Stretching zero-point energy of methanesulfenic acid

Consider the 6 bonds of methanesulfenic acid (SMILES CSO), with the dihedral C–S–O–H near 90°, leaving out all other motion: 1 is C–S (1.812 Å, a = 1.66 Å⁻¹); 2 is O–S (1.692 Å, a = 1.82 Å⁻¹); 3 is C–H (1.102 Å, a = 1.93 Å⁻¹); 4 is C–H (1.100 Å, a = 1.95 Å⁻¹); 5 is C–H (1.101 Å, a = 1.96 Å⁻¹); 6 is O–H (0.970 Å, a = 2.38 Å⁻¹). With Δrᵢ a bond's extension and aᵢ its Morse parameter, let xᵢ = aᵢΔrᵢ ∈ ℝ, pᵢ = −i∂/∂xᵢ and yᵢ = 1 − exp(−xᵢ). Wilson's kinetic matrix and B3LYP/def2-SVP force constants, rounded and without couplings under 0.4%, give symmetric matrices g and f. In cm⁻¹, H = p·gp + y·fy, with

p·gp = 5.32p₁² + 5.24p₂² + 67.5p₃² + 68.9p₄² + 69.7p₅² + 101p₆² − 0.57p₁p₂ − 2.5p₁p₃ − 3.2p₁p₄ − 3.4(p₁p₅ + p₃p₄ + p₃p₅) − 2.7p₂p₆ − 3.7p₄p₅,
y·fy = 28100y₁² + 30600y₂² + 35800y₃² + 35200y₄² + 34500y₅² + 35400y₆² + 2500y₁y₂ + 900y₁y₃ + 1300y₁y₄ + 1500y₁y₅ + 330(y₂y₄ + y₄y₅) + 550y₂y₅ − 680y₂y₆.

Bound its lowest eigenvalue E. All claims are about this model, not about experiment.

Bounds, including any figure marked "at least", are rounded outwards (lower ones down, upper ones up); within lower bounds, ε and d·η/2 are rounded up, and the bonds' energies down. The percentages below come from the printed numbers.

Uncoupled, each bond would be a Morse oscillator with energy √(gᵢᵢfᵢᵢ) − gᵢᵢ/4, in all 385.312 + 399.120 + 1537.635 + 1540.106 + 1533.268 + 1865.623 = 7261.064. Since |2gᵢⱼpᵢpⱼ| ≤ ε(gᵢᵢpᵢ² + gⱼⱼpⱼ²) for ε = |gᵢⱼ|/√(gᵢᵢgⱼⱼ), and likewise for f, paying for the cross terms leaves the shares (0.707, 0.887, 0.884, 0.864, 0.859, 0.941) of the gᵢᵢ and (0.896, 0.931, 0.985, 0.968, 0.961, 0.989) of the fᵢᵢ. So E ≥ 306.79 + 362.72 + 1435.64 + 1409.33 + 1393.94 + 1800.36 = 6708.78, and with one quantum in bond 1 the next level is at least 7316.72.

Completing a square with any vector field F(x) gives p·gp ≥ div F − F·g⁻¹F. Take F = N(y − η) for a matrix N with diagonal d, so that div F = Σdᵢ(1 − yᵢ), and put η = f⁻¹d/2. What remains is a quadratic form, and

E ≥ tr N − d·η/2 whenever f − Nᵀg⁻¹N ⪰ 0.

For N = diag(311.9, 369.5, 1488.2, 1488.7, 1482.5, 1859.5) that matrix has the pivots 9380, 4380, 2590, 1880, 40.0, 3.16, and E ≥ 7000.3 − 72.95. The choice N = √(gf) makes the matrix vanish. Its trace is half the sum of the harmonic frequencies 763.9, 798.9, 3030.9, 3140.1, 3150.5, 3782.6, which before their rounding is at least 7333.461. It has d = (382.32, 399.65, 1554.05, 1556.66, 1549.97, 1890.81) and η = (0.00508, 0.00630, 0.0216, 0.0219, 0.0222, 0.0268), whose unrounded values give d·η/2 ≤ 78.588.

From above, take the product of exp(−bᵢ(1 − mᵢ)xᵢ + bᵢyᵢ), with b = (72.68, 76.42, 23.03, 22.6, 22.25, 18.72) and means ⟨y⟩ = m = (0.00515, 0.00631, 0.0216, 0.0219, 0.0222, 0.0268). Its energy is 3591.51 (kinetic) + 3591.67 (variances) + 78.65 (m·fm). Ritz's method multiplies it by polynomials in y. Each distance below is to the best opposite bound, 7254.8965 or 7254.8991, relative to the anharmonic correction 78.588.

method | bound | distance | time
N diagonal | ≥ 6927.35 | 417% | 40 ms
N on bonds that meet (22 entries) | ≥ 7250.0 | 6.2% | 60 ms
N full (36 entries) | ≥ 7254.873 | 0.033% | 30 ms
degree 0 (1 function) | ≤ 7261.9 | 8.9% | 50 ms
degree 2 (28 functions) | ≤ 7255.04 | 0.18% | 40 ms
degree 4 (210 functions) | ≤ 7254.9004 | 0.0050% | 70 ms
degree 6 (924 functions) | ≤ 7254.8991 | 0.0033% | 80 ms

Temple's inequality, with the variance 0.1520 at degree 6 and the next level's bound 7316.72, gives E ≥ 7254.8965. That beats the full N. So 7254.8965 ≤ E ≤ 7254.8991 for methanesulfenic acid, and the uncoupled value is too high by at least 6.1.

Forcing some entries of N to zero, and maximizing its trace again, shows what the 5 kinds of pair with the largest |NᵢⱼNⱼᵢ| are worth; the loss is the fall in the lower bound. Couplings are relative to the geometric mean of the diagonal, and the correlation of the y's is the Ritz state's.

pairs | bonds | in g | in f | correlation | loss
(2,6) | O–S, O–H | −0.059 | −0.010 | −0.018 | 59
(3,4) | C–H, C–H | −0.025 | 0 | −0.012 | 38
(3,5) | C–H, C–H | −0.025 | 0 | −0.012 | 38
(4,5) | C–H, C–H | −0.027 | 0.005 | −0.015 | 34
(1,3) | C–S, C–H | −0.066 | 0.014 | −0.033 | 40

For other masses, recalculate the full N, and the Ritz value at degree 6 with b and m adapted to the new g. A deuteron on bond 3 makes g₃₃ = 36.37 and 6848.267 ≤ E ≤ 6848.296. A deuteron on bond 4 makes g₄₄ = 37.12 and 6847.128 ≤ E ≤ 6847.158. A deuteron on bond 5 makes g₅₅ = 37.6 and 6849.582 ≤ E ≤ 6849.612. A deuteron on bond 6 makes g₆₆ = 53.66 and 6753.737 ≤ E ≤ 6753.764. In this model deuterium therefore prefers bond 6 (O–H), by at least 93 cm⁻¹.

Gaps and ratios use the printed bounds unless stated. Intermediate decimals and uncertified values are each rounded from full precision. The final lower bound is from Temple's inequality.